A moment bootstrap for the Kondo lattice model on the square bilayer at n = 1

Spin-½ electrons move on an infinite two-dimensional lattice with sites A and B in each cell. Each site i also has a localized spin ½, labelled i′. Each cell's bonds, with the far end's cell offset in brackets, are of two types:
  α: A–A(1,0), B–B(1,0), A–A(0,1), B–B(0,1), with t = 1
  β (between the layers): A–B, with t = 0.5
Each site has five bonds.

  H = −Σ_bonds t T_ij + Σ_sites J_K S_i·S_i′,

with T_ij = Σ_σ (c†_iσ c_jσ + h.c.), q_i = n_i − 1 and S_i the spin at i. Here J_K = 3. There is n = 1 electron per site, and e is the ground-state energy per site. Which families of operators raise the lower bound on e most?

Bounds on e are rounded outwards (lower ones down, upper ones up). Gaps and percentages come from the rounded bounds.

For any operators O_a, the matrix ⟨O_a† O_b⟩ is positive semidefinite. The expectation values (moments) of a ground state averaged over the symmetries of H, particle–hole included, obey this. So the least energy of all symmetric moments that do, and that have the given density, is a lower bound, which a sum of squares certifies. Sites are named by position, so B10 is site B of cell (1,0). The equation of motion
  [c↑(A11), H] = −[c↑(A01) + c↑(A10) + c↑(A12) + c↑(A21)] − 0.5 c↑(B11) + 1.5(S(A11′)·σ c(A11))↑
suggests which O to try, with σ the Pauli matrices.

Positive density matrices on single bonds, kept throughout, give e ≥ −4.7658. At that optimum the amplitudes g = ⟨c†_i↑ c_j↑⟩ around the unprimed orbital of a site have Σg² = 5 × 0.4606² ≈ 1.061, above Pauli's limit ⟨n↑⟩(1 − ⟨n↑⟩) = 0.500 × 0.500 ≈ 0.250. Operators are taken from windows: those of radius 0 and 1, counted in bonds, around the sites A00 B00 A01 B01 A10 B10 A11 B11 hold 8 and 24 sites. Taking as O every c_i and c†_i in the largest window gives −3.7515. That optimum has Σg² = 4 × 0.208² + 0.182² ≈ 0.206. The orbital is empty, spin up, spin down or doubly occupied with probabilities 0.063, 0.437, 0.437 and 0.063, for which Cauchy–Schwarz allows 0.437(√0.063 + √0.063)² ≈ 0.110, so no state has these moments. Adding b_iσ = (2n_i,−σ − 1)c_iσ and S_i′ c_i gives −2.8189.

Upper bounds come from trial states. Uncorrelated sites, filled at random so as to minimize just the on-site terms, have energy −2.25. A Fermi sea among frozen local spins (hardly any net spin) gives e ≤ −1.9289. Separate strips holding 3/5 of the bonds, in matrix-product states of bond dimension 120, give e ≤ −2.5059. A gap is the distance from a lower bound to −2.5059, relative to the energy −2.25 + 2.5059 = 0.2559 gained over the uncorrelated sites.

Each round now tries every remaining family and keeps the best. One-site operators fill the window of radius 1, and the others that of radius 0, which has 12 bonds. Here a pair i, j is a bond; l is two bonds from i. Adjoints and all spin components are included, and an index may be primed. A ground state also has ⟨[H, O]⟩ = 0, which is tried for number-conserving O of low degree whose equation needs no new moments. Each entry is the rise of the rounded lower bound, in percent of the distance 0.3130 from −2.8189 to the upper bound, and 0 stands for anything under 0.05.
family | new moments at first | round 1 | round 2 | round 3
{n_i, n_i², S_i S_i′, S_i, c†_i c_j} | 187 | 0 | 0.5 | 0.2
{c_i c_i, c_i c_j} | 31 | 0 | 0 | 0
q_i c_j | 52 | 0 | 0.2 | 0.1
S_i c_j | 184 | 3.1 | 2.3 | kept
c†_i c_j c_j | 51 | 0 | 0.2 | 0.1
S_i S_j | 186 | 0 | 0 | 0
{c†_i b_j, b†_i b_j} | 105 | 0 | 0 | 0
S_i b_j | 184 | 3.3 | kept | kept
S_i c_l | 224 | 0 | 1.2 | 1.0
⟨[H, O]⟩ = 0 | 0 | no equations | no equations | 0
Once S_i b_j is in, the gain from S_i c_l grows from 0% to 1.2%. Once S_i b_j is in, the gain from {n_i, n_i², S_i S_i′, S_i, c†_i c_j} grows from 0% to 0.5%.

In the ladder each row adds to those above it. The last columns are some uncertified means at one optimum. Sums and limits use their unrounded values.
added | moments | largest matrix | seconds for this solve alone | lower bound | gap | S_i·S_i′ | T_ij on α | T_ij on β | Σg² | its Cauchy–Schwarz limit
bonds only | 48 | 10 | <0.1 | −4.7658 | 883% | −0.207 | 1.843 | 1.843 | 1.061 | 0.246
c_i | 54 | 24 | <0.1 | −3.7515 | 487% | −0.635 | 0.832 | 0.730 | 0.206 | 0.110
{b_i, S_i′ c_i} | 92 | 72 | <0.1 | −2.8189 | 122% | −0.593 | 0.491 | 0.237 | 0.064 | 0.118
S_i b_j | 276 | 120 | 0.4 | −2.8085 | 118% | −0.582 | 0.501 | 0.235 | 0.066 | 0.130
S_i c_j | 534 | 168 | 1 | −2.8012 | 115% | −0.580 | 0.503 | 0.223 | 0.066 | 0.134
S_i c_l | 858 | 216 | 6 | −2.7982 | 114% | −0.579 | 0.503 | 0.219 | 0.066 | 0.136
all the others at once | 1906 | 264 | 18 | −2.7915 | 112% | −0.593 | 0.481 | 0.203 | 0.060 | 0.130
A spin with five neighbours has Σ_j S_i·S_j ≥ −1.75. In the row 'bonds only', the unprimed orbital of a site holds a spin with probability 0.566, which allows −0.991, yet the sum is −1.733. The later rows respect this to 0.01 on that orbital.

From the bound −2.7982 after round 3, leaving out {b_i, S_i′ c_i} costs 0.6563; c_i costs 0.4533; S_i b_j costs 0.0095; S_i c_j costs 0.0067; S_i c_l costs 0.0030.

The gap 0.2856 of the best bound splits among the terms of H by the difference of their uncertified means:
term | coefficient per site | mean in the bound | in the best trial state | part of the gap
S_i·S_i′ | 3 | −0.593 | −0.663 | −0.210
T_ij on α bonds | −2 | 0.481 | 0.233 | 0.496
T_ij on β bonds | −0.25 | 0.2027 | 0.2030 | −0.00008

Result: −2.7915 ≤ e ≤ −2.5059, a gap of 112%.